A spin-6 Bose gas with collision energies 2, 0, 5, 4, 1, 3, 3: bounds for all particle numbers

N bosons of spin f = 6 share one spatial mode, so each has 13 states. With n_F the number of pairs of total spin F = 0, 2, 4, 6, 8, 10, 12,
H = 2 n₀ + 5 n₄ + 4 n₆ + n₈ + 3 n₁₀ + 3 n₁₂.
Bound the ground-state energy E_N for every N, and the energy per pair e = lim 2E_N/N².

Bounds are rounded outwards (lower ones down, upper ones up), and the certificate's constant and x_F terms down. Gaps and percentages come from the printed numbers, and pair fractions are rounded to sum to 1.

The energy per pair is linear in the fractions x_F of pairs with each F, and any condensate bounds it from above. In one Zeeman state the x_F are squared Clebsch–Gordan coefficients, and the energies are about 3 for |6⟩, 3 for |5⟩, 2.323 for |4⟩, 2.899 for |3⟩, 3.253 for |2⟩, 2.643 for |1⟩ and 2.692 for |0⟩. The lowest has x = (0, 0, 0, 0, 45/133, 110/437, 66/161). Among all superpositions of two Zeeman states, the following have the two lowest interior minima. The state √p |5⟩ + √(1 − p) |−4⟩ has at most 3 p² + (309/133) (1 − p)² + 3.5888 p(1 − p), which is at most 2.163 at p = 0.305. The state √p |4⟩ + √(1 − p) |−3⟩ has at most (309/133) p² + (345/119) (1 − p)² + 4.0666 p(1 − p), which is at most 2.251 at p = 0.749. Varying all 13 amplitudes gives e ≤ 1.983, with x ≈ (<10⁻³, 0.175, 0.004, 0.097, 0.298, 0.198, 0.228).

For k = 1, …, 12, the rank-k multipole's square, N + 2 Σ R_k(F) n_F with the 6j symbol R_k(F) = 13{6 6 F; 6 6 k}, isn't negative. So G_k = Σ R_k(F) x_F ≥ −1/(N − 1), which tends to 0. Minimizing over the x_F under such conditions bounds e from below. Start from e ≥ 0 at x₂ = 1, and each time impose the violated one that gains most. Only the closest runners-up are named, and bounds come from the unrounded minima.
1. G₁ = (−42 x₀ − 39 x₂ − 32 x₄ − 21 x₆ − 6 x₈ + 13 x₁₀ + 36 x₁₂)/42 is −13/14 there. Imposing G₁ ≥ 0 gives e ≥ 1.285, at x₈ = 6/7 and x₁₂ = 1/7. In its place, G₃ (which was −0.60) would give 0.760, G₅ (which was −0.11) would give 0.745 and G₈ (which was −0.48) would give 0.561.
2. G₆ = (14212 x₀ − 1938 x₂ − 3800 x₄ + 5253 x₆ − 4710 x₈ + 5797 x₁₀ + 484 x₁₂)/14212 is −0.279 there. Imposing G₆ ≥ 0 gives e ≥ 1.648, at x₀ ≈ 0.0418, x₂ ≈ 0.4365 and x₁₂ ≈ 0.5217. In its place, G₅ (which was −0.14) would give 1.574 and G₂ (which was −0.32) would give 1.371.
3. G₃ = (−308 x₀ − 184 x₂ + 19 x₄ + 140 x₆ + 58 x₈ − 132 x₁₀ + 121 x₁₂)/308 is −0.0976 there. Imposing G₃ ≥ 0 gives e ≥ 1.715, at x₀ ≈ 0.129, x₂ ≈ 0.139, x₈ ≈ 0.369 and x₁₂ ≈ 0.363. In its place, G₁₀ (which was −0.11) would give 1.680.
4. G₅ = (−5236 x₀ − 578 x₂ + 2320 x₄ − 903 x₆ − 930 x₈ + 1749 x₁₀ + 484 x₁₂)/5236 is −0.176 there. Imposing G₅ ≥ 0 gives e ≥ 1.914, at x₀ ≈ 0.0219, x₂ ≈ 0.3544, x₁₀ ≈ 0.0139 and x₁₂ ≈ 0.6098. In its place, G₁₁ (which was −0.12) would give 1.867.
5. G₁₀ = (624036 x₀ − 222870 x₂ − 20976 x₄ + 254541 x₆ + 77694 x₈ + 4981 x₁₀ + 36 x₁₂)/624036 is −0.105 there. Imposing G₁₀ ≥ 0 gives e ≥ 1.956, at x₀ ≈ 0.027, x₂ ≈ 0.168, x₈ ≈ 0.256, x₁₀ ≈ 0.166 and x₁₂ ≈ 0.383. In its place, G₈ (which was −0.15) would give 1.944.
6. G₁₁ = (−208012 x₀ + 100947 x₄ + 42504 x₆ + 5566 x₈ + 208 x₁₀ + x₁₂)/208012 is −0.020 there. Imposing G₁₁ ≥ 0 gives e ≥ 1.958, at x₀ ≈ 0.015, x₂ ≈ 0.182, x₆ ≈ 0.039, x₈ ≈ 0.260, x₁₀ ≈ 0.172 and x₁₂ ≈ 0.332.
All 12 now hold. As Σ x_F = 1,
2 x₀ + 5 x₄ + 4 x₆ + x₈ + 3 x₁₀ + 3 x₁₂ ≥ 1.9586 + 3.326 G₆ + 1.987 G₃ + 1.595 G₅ + 0.3992 G₁₀ + 0.1028 G₁₁ + 3.0649 x₄,
so for every N, 1.9586 N(N − 1) − 7.41 N ≤ 2E_N ≤ 1.983 N(N − 1). This certificate is rounded.

Unrounded, the best condensate has, for k ≤ 8, G₁ ≈ 0, G₂ ≈ 0.056, G₃ ≈ 7.0×10⁻⁵, G₄ ≈ 0.18, G₅ ≈ 4.5×10⁻⁵, G₆ ≈ 0.00069, G₇ ≈ 0.13, G₈ ≈ 0.022. With its energy rounded up to 1.983, the excess of 0.0244 over 1.9586 comes from the certificate's terms (multiplier times value in the unrounded state), led by 3.0649·0.00384 for x₄ (48%), 0.3992·0.0155 for G₁₀ (25%), 0.1028·0.0298 for G₁₁ (13%) and 3.326·0.000689 for G₆ (9%). The other 5% is rounding and smaller terms.

Any q of the bosons have at least the q-particle ground energy, so that energy per pair also bounds e. It can be taken for the plain H, or after subtracting the best multiples of the G_k.
q | levels | e ≥, plain | e ≥, with G_k | gap | time
2 | 7 | 0.000 | 1.958 | 3.1% | 2 ms
3 | 25 | 0.967 | 1.958 | 3.1% | 0.1 s
4 | 86 | 0.967 | 1.958 | 3.1% | 0.3 s
6 | 676 | 1.458 | 1.960 | 2.8% | 5 s
Gaps are shares of 254/91 − 1.983, the gain over the mean pair energy. So 1.960 ≤ e ≤ 1.983, with the lower bound from the row q = 6, whose own certificate isn't printed. With the energy capped at that upper bound, the linear program proves that the optimal condensate has x₀ ≤ 0.019 and a spin per boson, √(42 G₁), of at most 2.40.

At finite N, the bounds on E_N are:
N | ≥ (same certificate) | ≥ (linear program at this N) | ≤ (diagonalization) | ≤ (condensate)
4 | −3.1 | 4.5 | 5.9 | 11.9
5 | 1.0 | 9.2 | 13.9 | 19.9
6 | 7.1 | 15.9 | 21.9 | 29.8
8 | 25.2 | 34.2 | 43.9 | 55.6
9 | 37.1 | 45.8 | 59.8 | 71.4